Temple and Schur bounds for V₄ as a cubane

Site 1 is V³⁺ (s = 1); sites 2, 3, 4 are V⁴⁺ (s = 1/2). H = Σ J Sᵢ·Sⱼ over 6 bonds (model values, cm⁻¹):
J = 45 on 3–4
J = 40 on 1–2, 1–3, 2–4
J = 36 on 1–4
J = 30 on 2–3
Bound E(S), the lowest energy of total spin S, and find the ground state's spin.

Bounds are rounded outwards (lower ones down, upper ones up), and the squared elements w and the terms of Schur's sum are rounded up. Errors and differences come from the printed numbers.

With S(…) summing spins, H is H₀ = 36 S₁·S₄ + 30 S₂·S₃ + 40 S(1,4)·S(2,3) plus V = 5 S₃·S₄. If S(1,4) and S(2,3) have spins a and b, H₀ has Kambe's levels ε = −2 a(a+1) − 5 b(b+1) + 20 S(S+1) − 72. Also 5 S₃·S₄ ≥ −5×(1/2)×(1/2 + 1) = −3.75.

By Weyl, a sector's nth level is at least its nth ε − 3.75; ρ is this bound for n = 2. Its first Kambe state has ⟨H⟩ = η ≥ E, where each bond of V adds J × projection factors × the dot product of the groups it joins. V's squared elements w to other states follow from 6j symbols, and only nonzero ones are listed. Temple gives E ≥ η − Σw/(ρ − η) if η < ρ. The Schur complement gives E ≥ L if L < ρ and Σ w/(ε − 3.75 − L) ≤ η − L.

S = 1/2, 3 multiplets: (a, b) = (3/2, 1) at ε = −74.5, (1/2, 1) at −68.5, (1/2, 0) at −58.5.
  η = −74.5 + 5×(1/2)×(1/3)×(−5/2) = −919/12, between −76.5834 and −76.5833, and ρ = −72.25.
  To (1/2, 1) at −68.5: w = 5²×1/18 < 1.389
  To (1/2, 0) at −58.5: w = 5²×1/6 < 4.167
  Temple: E ≥ −76.5834 − 5.556/4.3333 ≥ −77.866.
  Schur: L = −77.147 works, as 1.389/4.897 + 4.167/14.897 ≤ 0.2837 + 0.2798 = 0.5635 ≤ 0.5636.

S = 3/2, 3 multiplets: (a, b) = (3/2, 1) at ε = −14.5, (1/2, 1) at −8.5, (3/2, 0) at −4.5.
  η = −14.5 + 5×(1/2)×(1/3)×(−1) = −46/3, between −15.3334 and −15.3333, and ρ = −12.25.
  To (1/2, 1) at −8.5: w = 5²×5/36 < 3.473
  To (3/2, 0) at −4.5: w = 5²×5/48 < 2.605
  Temple: E ≥ −15.3334 − 6.078/3.0833 ≥ −17.305.
  Schur: L = −16.473 works, as 3.473/4.223 + 2.605/8.223 ≤ 0.8225 + 0.3168 = 1.1393 ≤ 1.1396.

Diagonalization certifies −76.9794 ≤ E(1/2) ≤ −76.9793. Errors from that upper end, relative to η − E ≈ −76.5833 + 76.9793 = 0.396, with Schur and Ritz keeping the lowest Kambe states exactly:
  Weyl: ≥ −78.25 (321%)
  Temple: ≥ −77.866 (224%)
  1 state: ≥ −77.147 (42%), ≤ −76.5833 (100%)
  2 states: ≥ −77.040 (15%), ≤ −76.736 (61%)
Second-order perturbation theory, −76.5833 − 1.389/6 − 4.167/16 ≈ −77.075, is too low by 24% of η − E.

For other spins Weyl gives E(5/2) ≥ 81.75 from (3/2, 1). So S = 1/2 is lowest, by between −16.473 + 76.9793 = 60.5063 and −15.3333 + 76.9794 = 61.6461 cm⁻¹.